A ground-state mean from energy bounds: a compass model in a field on an infinite strip of fused hexagons

Each site has a spin ½ with Pauli matrices X, Y, Z, and a string is a product of these. H is the sum of h over all shifts of the site numbers by multiples of 4. Its ground-state energy is e₀ for each copy of h. Enclose ⟨O⟩ in any ground state that those shifts leave unchanged, for
  (a) h = −Y₁Y₂ − X₁X₃ − X₂X₄ − Z₃Z₅ − Z₄Z₆ − Z₁ − Z₂ − Z₃ − Z₄
    O = Z₃Z₅ + Z₄Z₆
  (b) h = −2Y₁Y₂ − 2X₁X₃ − 2Z₂Z₄ − 4Z₃Z₅ − 4X₄X₆ − Z₁ − Z₂ − 2Z₃ − 2Z₄
    O = Z₁ + Z₂ + Z₃ + Z₄

Bounds are rounded outwards (lower ones down, upper ones up). Percentages come from the rounded numbers as printed.

(a) For an upper bound, start from the state with Z₁ = Z₂ = Z₃ = Z₄ = 1, repeated every four sites. With c = cos θ and s = sin θ, U = exp(iθG/2) has U†PU = cP + i·sPG if P anticommutes with G. Apply U, with all its repeats, in turn for
  G = Y₂X₄, c₁ = 24/25, s₁ = −7/25
  G = X₁Y₃, c₂ = 24/25, s₂ = −7/25
  G = X₁Y₂, c₃ = 40/41, s₃ = 9/41
Only products of the fixed strings have nonzero means in the starting state, so ⟨Y₁Y₂⟩ = c₂s₃ = 216/1025, ⟨X₁X₃⟩ = −s₂ = 7/25, ⟨X₂X₄⟩ = −s₁c₃ = 56/205, ⟨Z₃Z₅⟩ = c₂²c₃ = 4608/5125, ⟨Z₄Z₆⟩ = c₁²c₃ = 4608/5125, ⟨Z₁⟩ = c₂c₃ = 192/205, ⟨Z₂⟩ = c₁c₃ = 192/205, ⟨Z₃⟩ = c₂ = 24/25, ⟨Z₄⟩ = c₁ = 24/25. This gives ⟨h⟩ = −216/1025 − 7/25 − 56/205 − 4608/5125 − 4608/5125 − 192/205 − 192/205 − 24/25 − 24/25 ≤ −6.3553.

From here on, consider only states that H's shifts leave unchanged, so that a string and its shifts have the same mean. If K = h + λO has ⟨K⟩ ≥ L in every such state, then in a ground state λ⟨O⟩ is at least L minus the trial energy.

For λ = 1, K = −Y₁Y₂ − X₁X₃ − X₂X₄ − Z₁ − Z₂ − Z₃ − Z₄. On any set of mutually anticommuting strings P, Σ⟨P⟩² ≤ 1, because the operator Σ⟨P⟩P has the mean Σ⟨P⟩² and squares to that same number. These inequalities can be added with weights. The weighted sets
  1 × {Y₁Y₂, X₁X₃, Z₁}
  1 × {X₁X₃, Z₃}
  1 × {Y₁Y₂, X₂X₄, Z₂}
  1 × {X₂X₄, Z₄}
add up to 2⟨Y₁Y₂⟩² + 2⟨X₁X₃⟩² + 2⟨X₂X₄⟩² + ⟨Z₁⟩² + ⟨Z₂⟩² + ⟨Z₃⟩² + ⟨Z₄⟩² ≤ 4. By Cauchy–Schwarz, with each squared coupling divided by its coefficient in that sum,
  ⟨K⟩² ≤ 4·(1/2 + 1/2 + 1/2 + 1 + 1 + 1 + 1) = 22,
so ⟨O⟩ ≥ (−√22 + 6.3553) ≥ 1.664.

For λ = −2, K = −Y₁Y₂ − X₁X₃ − X₂X₄ − 3Z₃Z₅ − 3Z₄Z₆ − Z₁ − Z₂ − Z₃ − Z₄. The weighted sets
  1 × {Y₁Y₂, X₁X₃, Z₁}
  1 × {X₁X₃, Z₃}
  1 × {Y₁Y₂, X₂X₄, Z₂}
  1 × {X₂X₄, Z₄}
  3 × {Z₃Z₅, Y₅Y₆, X₅X₇}
  3 × {Z₄Z₆, Y₅Y₆, X₆X₈}
add up to 8⟨Y₁Y₂⟩² + 5⟨X₁X₃⟩² + 5⟨X₂X₄⟩² + 3⟨Z₃Z₅⟩² + 3⟨Z₄Z₆⟩² + ⟨Z₁⟩² + ⟨Z₂⟩² + ⟨Z₃⟩² + ⟨Z₄⟩² ≤ 10. By Cauchy–Schwarz,
  ⟨K⟩² ≤ 10·(1/8 + 1/5 + 1/5 + 9/3 + 9/3 + 1 + 1 + 1 + 1) = 421/4,
so ⟨O⟩ ≤ (√(421/4) − 6.3553)/2 ≤ 1.952.

Hence 1.664 ≤ ⟨O⟩ ≤ 1.952, which is 7.2% of [−2, 2]. Numerically (uncertified, on a ring of 12 sites) ⟨O⟩ ≈ 1.828.

(b) For an upper bound, start from the state with Z₁ = Z₂ = Z₃ = Z₄ = 1, repeated every four sites. Apply U, with all its repeats, in turn for
  G = Y₄X₆, c₁ = 4/5, s₁ = −3/5
  G = X₁Y₂, c₂ = 40/41, s₂ = 9/41
  G = X₁Y₃, c₃ = 40/41, s₃ = −9/41
Then ⟨Y₁Y₂⟩ = s₂c₃ = 360/1681, ⟨X₁X₃⟩ = −s₃ = 9/41, ⟨Z₂Z₄⟩ = c₁²c₂ = 128/205, ⟨Z₃Z₅⟩ = c₂c₃² = 64000/68921, ⟨X₄X₆⟩ = −s₁c₂ = 24/41, ⟨Z₁⟩ = c₂c₃ = 1600/1681, ⟨Z₂⟩ = c₁c₂ = 32/41, ⟨Z₃⟩ = c₃ = 40/41, ⟨Z₄⟩ = c₁ = 4/5. This gives ⟨h⟩ = −2·(360/1681) − 2·(9/41) − 2·(128/205) − 4·(64000/68921) − 4·(24/41) − 1600/1681 − 32/41 − 2·(40/41) − 2·(4/5) ≤ −13.4555.

For λ = 1, K = −2Y₁Y₂ − 2X₁X₃ − 2Z₂Z₄ − 4Z₃Z₅ − 4X₄X₆ − Z₃ − Z₄. The weighted sets
  2 × {X₁X₃, Z₃}
  3 × {X₄X₆, Z₄}
  8 × {Z₃Z₅, Y₅Y₆, X₅X₇}
  6 × {X₄X₆, Y₅Y₆, Z₆Z₈}
add up to 14⟨Y₁Y₂⟩² + 10⟨X₁X₃⟩² + 6⟨Z₂Z₄⟩² + 8⟨Z₃Z₅⟩² + 9⟨X₄X₆⟩² + 2⟨Z₃⟩² + 3⟨Z₄⟩² ≤ 19. By Cauchy–Schwarz,
  ⟨K⟩² ≤ 19·(4/14 + 4/10 + 4/6 + 16/8 + 16/9 + 1/2 + 1/3) = 71383/630,
so ⟨O⟩ ≥ (−√(71383/630) + 13.4555) ≥ 2.810.

For λ = −3, K = −2Y₁Y₂ − 2X₁X₃ − 2Z₂Z₄ − 4Z₃Z₅ − 4X₄X₆ − 4Z₁ − 4Z₂ − 5Z₃ − 5Z₄. The weighted sets
  4 × {Y₁Y₂, X₁X₃, Z₁}
  5 × {X₁X₃, Z₃}
  5 × {X₄X₆, Z₄}
  4 × {X₄X₆, Y₅Y₆, Z₆}
  4 × {Z₃Z₅, Y₅Y₆, X₅X₇}
  2 × {X₄X₆, Y₅Y₆, Z₆Z₈}
add up to 14⟨Y₁Y₂⟩² + 13⟨X₁X₃⟩² + 2⟨Z₂Z₄⟩² + 4⟨Z₃Z₅⟩² + 11⟨X₄X₆⟩² + 4⟨Z₁⟩² + 4⟨Z₂⟩² + 5⟨Z₃⟩² + 5⟨Z₄⟩² ≤ 24. By Cauchy–Schwarz,
  ⟨K⟩² ≤ 24·(4/14 + 4/13 + 4/2 + 16/4 + 16/11 + 16/4 + 16/4 + 25/5 + 25/5) = 625776/1001,
so ⟨O⟩ ≤ (√(625776/1001) − 13.4555)/3 ≤ 3.850.

Hence 2.810 ≤ ⟨O⟩ ≤ 3.850, which is 13% of [−4, 4]. Numerically ⟨O⟩ ≈ 3.597.